The hyperfine ground state of a copper complex with 13 nuclei

A spin 1/2, S₁, has H = Σ A S₁·I (model values, MHz) with 1 × ⁶³Cu (I = 3/2, A = 50), 4 × ¹⁴N (I = 1, A = 30) and 8 × ¹H (I = 1/2, A = 10). Bound the lowest energy E₀.

Bounds are rounded outwards (lower ones down, upper ones up), term by term in the sums for δ. Errors come from the printed bounds.

E₀ is at least the sum of the minima of H's parts, and for spins a ≤ b a dot product lies between −a(b+1) and ab. Nucleus by nucleus, E₀ ≥ −50×(1/2)×(3/2 + 1) − 4×30×(1/2)×(1 + 1) − 8×10×(1/2)×(1/2 + 1) = −242.5.

Call the groups' total spins S₂ to S₄. A star of bonds has no sign problem, so by Perron–Frobenius the ground state has each at its largest size, K = 3/2 for S₂, 4×1 = 4 for S₃ and 8×1/2 = 4 for S₄. Lieb–Mattis gives its total spin, S = |3/2 + 4 + 4 − 1/2| = 9. The collinear state gives E₀ ≤ −(1/2)×(50×3/2 + 30×4 + 10×4) = −117.5, and group by group E₀ ≥ −50×(1/2)×(3/2 + 1) − 30×(1/2)×(4 + 1) − 10×(1/2)×(4 + 1) = −162.5.

Slice the couplings into nested layers, each with one coupling to a sum of spins S(…):
  20 S₁·S₂ ≥ −20×(1/2)×(3/2 + 1) = −25
  20 S₁·S(2,3) ≥ −20×(1/2)×(11/2 + 1) = −65
  10 S₁·S(2,3,4) ≥ −10×(1/2)×(19/2 + 1) = −52.5
So E₀ ≥ −142.5.

For spin 1/2 and A > 0 the ground state has every group up and the central spin down, mixed with single flip-flops. Its energy is −ΣAK/2 − δ, where the secular equation reads δ = Σ A²K/(2ΣAK + 2δ − A). Here 2ΣAK = 470 and A²K = 50²×3/2 = 3750, 30²×4 = 3600, 10²×4 = 400. The right side falls with δ, so upper and lower bounds alternate, starting from half the largest A:
  δ ≤ 25 gives δ ≥ 3750/470 + 3600/490 + 400/510 ≥ 7.97 + 7.34 + 0.78 = 16.09
  δ ≥ 16.09 gives δ ≤ 3750/452.18 + 3600/472.18 + 400/492.18 ≤ 8.3 + 7.63 + 0.82 = 16.75
  δ ≤ 16.75 gives δ ≥ 3750/453.5 + 3600/473.5 + 400/493.5 ≥ 8.269 + 7.602 + 0.81 = 16.681
  δ ≥ 16.681 gives δ ≤ 3750/453.362 + 3600/473.362 + 400/493.362 ≤ 8.272 + 7.606 + 0.811 = 16.689
So E₀ ≥ −(470/4 + 16.689) = −134.189, and E₀ ≤ −134.181.

From above, couple spins of sizes a and b to c (a ⊗ b → c), step by step. In a coupled state Sᵢ acts as gᵢS(X) (projection theorem), with g = 1 at first. Joining X to Y adds the energy G times the product S(X)·S(Y), where G = Σ A gᵢgⱼ over the bonds between them:
  Align S(2,3) to 11/2: g = 3/11 for spin 3/2 and 8/11 for spin 4.
  S₁ with S(2,3), 1/2 ⊗ 11/2 → 5: product (30 − 0.75 − 35.75)/2 = −3.25, G = 50×(3/11) + 30×(8/11) = 390/11, energy −2535/22; g scales by (0.75 − 3.25)/30 = −1/12 and 13/12.
  S(1,2,3) with S₄, 5 ⊗ 4 → 9: product (90 − 30 − 20)/2 = 20, G = 10×(−1/12) = −5/6, energy −50/3.
So E₀ ≤ −2535/22 − 50/3 = −8705/66, with S = 9.

Diagonalizing 4 states certifies −134.1871 ≤ E₀ ≤ −134.1870 MHz. Measured from the upper end, and relative to the 16.687 that it gains below the collinear state, the errors are 649% for nuclei, 170% for groups, 50% for layers, 0.012% for δ's lower bound on E₀ and 14% for the coupled state. At total Sᶻ = 9, ⟨Sᶻ⟩ ≈ −0.433 for S₁, 1.466 for S₂, 3.970 for S₃ and 3.997 for S₄.